Building the Kantorovich potential of three electrons on 13 sites of a triangular lattice

A finite lattice model has three electrons, at most one per site. Along two unit vectors at 60°, the sites are A (1,0), B (4,0), C (5,0), D (1,1), E (2,1), F (3,1), G (4,1), H (0,2), J (1,2), K (2,2), L (3,2), M (1,3), P (1,4):

  A     B C
   D E F G
  H J K L
     M
      P

The softened Coulomb pair energy 120/√(r² + 1) is rounded to w = 85, 60, 54, 42, 38, 33, 32, 29, 27 at squared distances r² = 1, 3, 4, 7, 9, 12, 13, 16, 19. The mean occupations are ρ = A 0.2, B 0.1, C 0.2, D 0.4, E 0.3, F 0.1, G 0.3, H 0.4, J 0.2, K 0.1, L 0.3, M 0.1, P 0.3. A plan is a mixture of configurations (lists of occupied sites) with these means, and V is the least mean repulsion of any plan. No quantum state with these occupations has less.

The pair energies are
   B  C  D  E  F  G  H  J  K  L  M  P
A 38 29 85 60 42 32 60 54 42 33 38 29
B    85 42 60 85 85 33 42 54 60 38 32
C       32 42 60 85 27 33 42 54 32 29
D          85 54 38 85 85 60 42 54 38
E             85 54 60 85 85 60 60 42
F                85 42 60 85 85 54 42
G                   32 42 60 85 42 38
H                      85 54 38 60 42
J                         85 54 85 54
K                            85 85 60
L                               60 54
M                                  85

Given any potential u on the sites, call a configuration's repulsion minus its sum of u its net energy. If c is the lowest of the 286 net energies, averaging gives V ≥ c + Σ u_i ρ_i. Start from the Hartree potential Σ_{j≠i} w_ij ρ_j, rounded: u = A 137, B 152, C 121, D 156, E 171, F 182, G 140, H 139, J 183, K 189, L 149, M 168, P 117. The lowest is AFM, with c = 134 − 137 − 182 − 168 = −353, so V ≥ −353 + 448.4 = 95.4.

If every lowest configuration has at most k electrons in a set S, but ρ(S) > k, raising u on S by δ gains δ(ρ(S) − k), until a fuller configuration ties. Each step scans many sets for an S with a large gain. It lists the configurations that are lowest, then one that ties with them soonest and its present net energy.
1. S = ACDEGHLP has ρ = 2.4 but gets 1 from AFM. ACK has 2 there, at 113 − 137 − 121 − 189 = −334, so δ = 19. Now u = (156, 152, 140, 175, 190, 182, 159, 158, 183, 189, 168, 168, 136), c = −372, V ≥ 122.
2. S = BHLP has ρ = 1.1 but gets none from ACK, AFM. AJL has 1 there, at 141 − 156 − 183 − 168 = −366, so δ = 6. Now u = (156, 158, 140, 175, 190, 182, 159, 164, 183, 189, 174, 168, 142), c = −372, V ≥ 128.6.
3. S = BCDEFGHJP has ρ = 2.3 but gets 1 from ACK, AFM, AJL. AGJ has 2 there, at 128 − 156 − 159 − 183 = −370, so δ = 2. Now u = (156, 160, 142, 177, 192, 184, 161, 166, 185, 189, 174, 168, 144), c = −374, V ≥ 131.2.
4. S = BCGLP has ρ = 1.2 but gets at most 1 from ACK, AFM, AGJ, AJL, BHK, CDK, CHK, EHL. BDP has 2 there, at 112 − 160 − 177 − 144 = −369, so δ = 5. Now u = (156, 165, 147, 177, 192, 184, 166, 166, 185, 189, 179, 168, 149), c = −379, V ≥ 132.2.
5. S = ACDEFHJMP has ρ = 2.2 but gets at most 2 from ACK, AGJ, AJL, BDP, BHK, BHL, CDK, CHK, EHL. AFP has 3 there, at 113 − 156 − 184 − 149 = −376, so δ = 3. Now u = (159, 165, 150, 180, 195, 187, 166, 169, 188, 189, 179, 171, 152), c = −385, V ≥ 132.8.
6. S = DGHM has ρ = 1.2 but gets at most 1 from ACK, AFP, AGJ, AJL, BDP, CDK, CEH, CHK, DFP, EHL. AGM has 2 there, at 112 − 159 − 166 − 171 = −384, so δ = 1. Now u = (159, 165, 150, 181, 195, 187, 167, 170, 188, 189, 179, 172, 152), c = −386, V ≥ 133.
7. S = CJLMP has ρ = 1.1 but gets at most 1 from AGJ, AGM, BDP, CDK, CEH, CHK, DFP, DGM, DGP, EGH, EHL. AJL has 2 there, at 141 − 159 − 188 − 179 = −385, so δ = 1. Now u = (159, 165, 151, 181, 195, 187, 167, 170, 189, 189, 180, 173, 153), c = −387, V ≥ 133.1.

The lowest configurations can now be mixed into ρ, and such a plan attains the bound:
probability | configuration | repulsion | sum of u
0.2 | EHL | 60 + 60 + 38 = 158 | 545
0.1 | AGJ | 32 + 54 + 42 = 128 | 515
0.1 | AJL | 54 + 33 + 54 = 141 | 528
0.1 | BDP | 42 + 32 + 38 = 112 | 499
0.1 | CEH | 42 + 27 + 60 = 129 | 516
0.1 | CHK | 27 + 42 + 54 = 123 | 510
0.1 | DFP | 54 + 38 + 42 = 134 | 521
0.1 | DGM | 38 + 54 + 42 = 134 | 521
0.1 | DGP | 38 + 38 + 38 = 114 | 501
Hence V = 0.2·158 + 0.1·128 + 0.1·141 + 0.1·112 + 0.1·129 + 0.1·123 + 0.1·134 + 0.1·134 + 0.1·114 = 133.1, which is 91.09 below the mean field, Σ_{i<j} w_ij ρ_i ρ_j = 224.19. Relative to that 91.09, the gap was 41% initially, 4.9% after step 2, 0.99% after step 4 and 0.11% after step 6.

A state with this density exceeds V by its mean net energy above c. The next configurations are ACK (1 above), AFP (1 above), CDP (1 above), CEP (1 above), EGH (1 above) and AFM (2 above), which ties with two others. So any state with this density, quantum or classical, whose repulsion is at most 133.2 has at least 90% of its probability on the twelve lowest ones.